A rational local energy for a quadratic-plus-octic potential in three dimensions

(a) A particle in three dimensions has H = −∇² + V with V = r⁸/2 + r²/4 (ħ²/2m = 1). E₀ is its lowest energy with angular momentum ℓ = 3. Bound E₀ by Barta's inequality, with a polynomial factor in the positive function, and by a trial state.
(b) As in (a), with V = r⁸/2 + 2r².
(c) As in (a), with V = r⁸/2 + 9r².

Bounds are rounded outwards (lower ones down, upper ones up). Gaps and percentages come from the rounded numbers as printed.

(a) Writing ψ = r³Yf(r), with Y a spherical harmonic, makes f a radial function in 9 dimensions, with ∇²f = f″ + 8f′/r and weight r⁸.

If f > 0 and U = Hf/f, the energy of any gf is ∫f²(g′² + Ug²) with the same weight, so E₀ ≥ inf U.

Take f = φ = e^(−3r²/2). Then
  f′/φ = −3r
  ∇²f/φ = 9r² − 27
  U = r⁸/2 − 35r²/4 + 27
  U − 65/4 = r⁸/2 − 35r²/4 + 43/4 = r²(r² − 5/3)²(r²/2 + 5/3) + (25/6)(r² − 289/180)² + 71/7776 ≥ 0
so E₀ ≥ 65/4 = 16.25.

Take f = (1 + r²/8 + 3r⁴/2)φ with φ = e^(−5r²/2). Then
  f′/φ = −15r⁵/2 + 43r³/8 − 19r/4
  ∇²f/φ = 75r⁶/2 − 995r⁴/8 + 663r²/8 − 171/4
  U = (3r¹²/4 + r¹⁰/16 + r⁸/2 − 297r⁶/8 + 3981r⁴/32 − 661r²/8 + 171/4)/(1 + r²/8 + 3r⁴/2)
  (12r⁴ + r² + 8)(U − 73/4) = 6r¹² + r¹⁰/2 + 4r⁸ − 297r⁶ + 3105r⁴/4 − 2717r²/4 + 196 = (r² − 3/4)²[r²(r² − 2)²(6r² + 67/2) + (999/8)(r² − 5/3)² + 71r²/32 + 123/128] + 11r²/512 + 701/2048 ≥ 0
so E₀ ≥ 73/4 = 18.25.

Upper bound. The mean energy of any trial state is at least E₀. The state f = e^(−ar²/2) has ⟨rⁿ⁺²⟩/⟨rⁿ⟩ = (n + 9)/(2a), and kinetic energy 9a/2. So ⟨H⟩ = 9a/2 + 19305/(32a⁴) + 9/(8a), which has a minimum near a = 3.53, and a = 7/2 gives E₀ ≤ 63/4 + 19305/4802 + 9/28 = 48240/2401 < 20.10.

So 18.25 ≤ E₀ ≤ 20.10, a gap of 9.6% of the height above the bottom of the well. Numerically (uncertified) E₀ ≈ 19.295. On the same scale the lower bounds 16.25 and 18.25 miss it by 16% and 5.4%, and the upper by 4.2%.

(b) Take f = φ = e^(−3r²/2). Then
  f′/φ = −3r
  ∇²f/φ = 9r² − 27
  U = r⁸/2 − 7r² + 27
  U − 19 = r⁸/2 − 7r² + 8 = (r² − 3/2)²(r⁴/2 + 3r²/2 + 23/8) + (1/2)(r² − 7/4)² ≥ 0
so E₀ ≥ 19.

Take f = (1 + r²/2 + 5r⁴/4)φ with φ = e^(−5r²/2). Then
  f′/φ = −25r⁵/4 + 5r³/2 − 4r
  ∇²f/φ = 125r⁶/4 − 375r⁴/4 + 95r²/2 − 36
  U = (5r¹²/8 + r¹⁰/4 + r⁸/2 − 115r⁶/4 + 379r⁴/4 − 91r²/2 + 36)/(1 + r²/2 + 5r⁴/4)
  (5r⁴ + 2r² + 4)(U − 83/4) = 5r¹²/2 + r¹⁰ + 2r⁸ − 115r⁶ + 1101r⁴/4 − 447r²/2 + 61 = (r² − 5/3)²[(r² − 2/3)²(5r⁴/2 + 38r²/3 + 6059/162) + (368/81)(r² − 25/24)²] + 2(r² − 67/108)² + 2113/5832 ≥ 0
so E₀ ≥ 83/4 = 20.75.

Upper bound. The state f = e^(−ar²/2) has ⟨rⁿ⁺²⟩/⟨rⁿ⟩ = (n + 9)/(2a), and kinetic energy 9a/2. So ⟨H⟩ = 9a/2 + 19305/(32a⁴) + 9/a, which has a minimum near a = 3.63, and a = 4 gives E₀ ≤ 18 + 19305/8192 + 9/4 = 185193/8192 < 22.61.

So 20.75 ≤ E₀ ≤ 22.61, a gap of 8.6% of the height above the bottom of the well. Numerically (uncertified) E₀ ≈ 21.648. On the same scale the lower bounds 19.00 and 20.75 miss it by 12% and 4.1%, and the upper by 4.4%.

(c) Take f = φ = e^(−7r²/4). Then
  f′/φ = −7r/2
  ∇²f/φ = 49r²/4 − 63/2
  U = r⁸/2 − 13r²/4 + 63/2
  U − 57/2 = r⁸/2 − 13r²/4 + 3 = (r² − 6/5)²(r⁴/2 + 6r²/5 + 25/12) + 23r⁴/300 + 11r²/500 ≥ 0
so E₀ ≥ 57/2 = 28.5.

Take f = (1 + r²/2)φ with φ = e^(−17r²/8). Then
  f′/φ = −17r³/8 − 13r/4
  ∇²f/φ = 289r⁴/32 − 153r²/16 − 117/4
  U = (r¹⁰/4 + r⁸/2 − 145r⁴/32 + 297r²/16 + 117/4)/(1 + r²/2)
  (r² + 2)(U − 29) = r¹⁰/2 + r⁸ − 145r⁴/16 + 65r²/8 + 1/2 = (r² − 4/3)²(r⁶/2 + 1143r⁴/512 + 639r²/128 + 9/32) + 155r⁸/1536 + 83r⁶/1152 ≥ 0
so E₀ ≥ 29.

Take f = (1 + 2r²/3 + r⁴)φ with φ = e^(−17r²/6). Then
  f′/φ = −17r⁵/3 + 2r³/9 − 13r/3
  ∇²f/φ = 289r⁶/9 − 2023r⁴/27 + 27r² − 39
  U = (r¹²/2 + r¹⁰/3 + r⁸/2 − 208r⁶/9 + 2185r⁴/27 − 18r² + 39)/(1 + 2r²/3 + r⁴)
  (3r⁴ + 2r² + 3)(U − 19265/648) = 3r¹²/2 + r¹⁰ + 3r⁸/2 − 208r⁶/3 + 33175r⁴/216 − 36761r²/324 + 6007/216 = (r² − 5/3)²[r²(r² − 2/3)²(3r²/2 + 8) + (82/3)(r² − 143/246)² + 61/4428] + (457/216)(r² − 1)² ≥ 0
so E₀ ≥ 19265/648 > 29.72.

Upper bound. The state f = e^(−ar²/2) has ⟨rⁿ⁺²⟩/⟨rⁿ⟩ = (n + 9)/(2a), and kinetic energy 9a/2. So ⟨H⟩ = 9a/2 + 19305/(32a⁴) + 81/(2a), which has a minimum near a = 4.10, and a = 4 gives E₀ ≤ 18 + 19305/8192 + 81/8 = 249705/8192 < 30.49.

So 29.72 ≤ E₀ ≤ 30.49, a gap of 2.5% of the height above the bottom of the well. Numerically (uncertified) E₀ ≈ 30.206. On the same scale the lower bounds 28.50, 29.00 and 29.72 miss it by 5.6%, 4.0% and 1.6%, and the upper by 0.94%.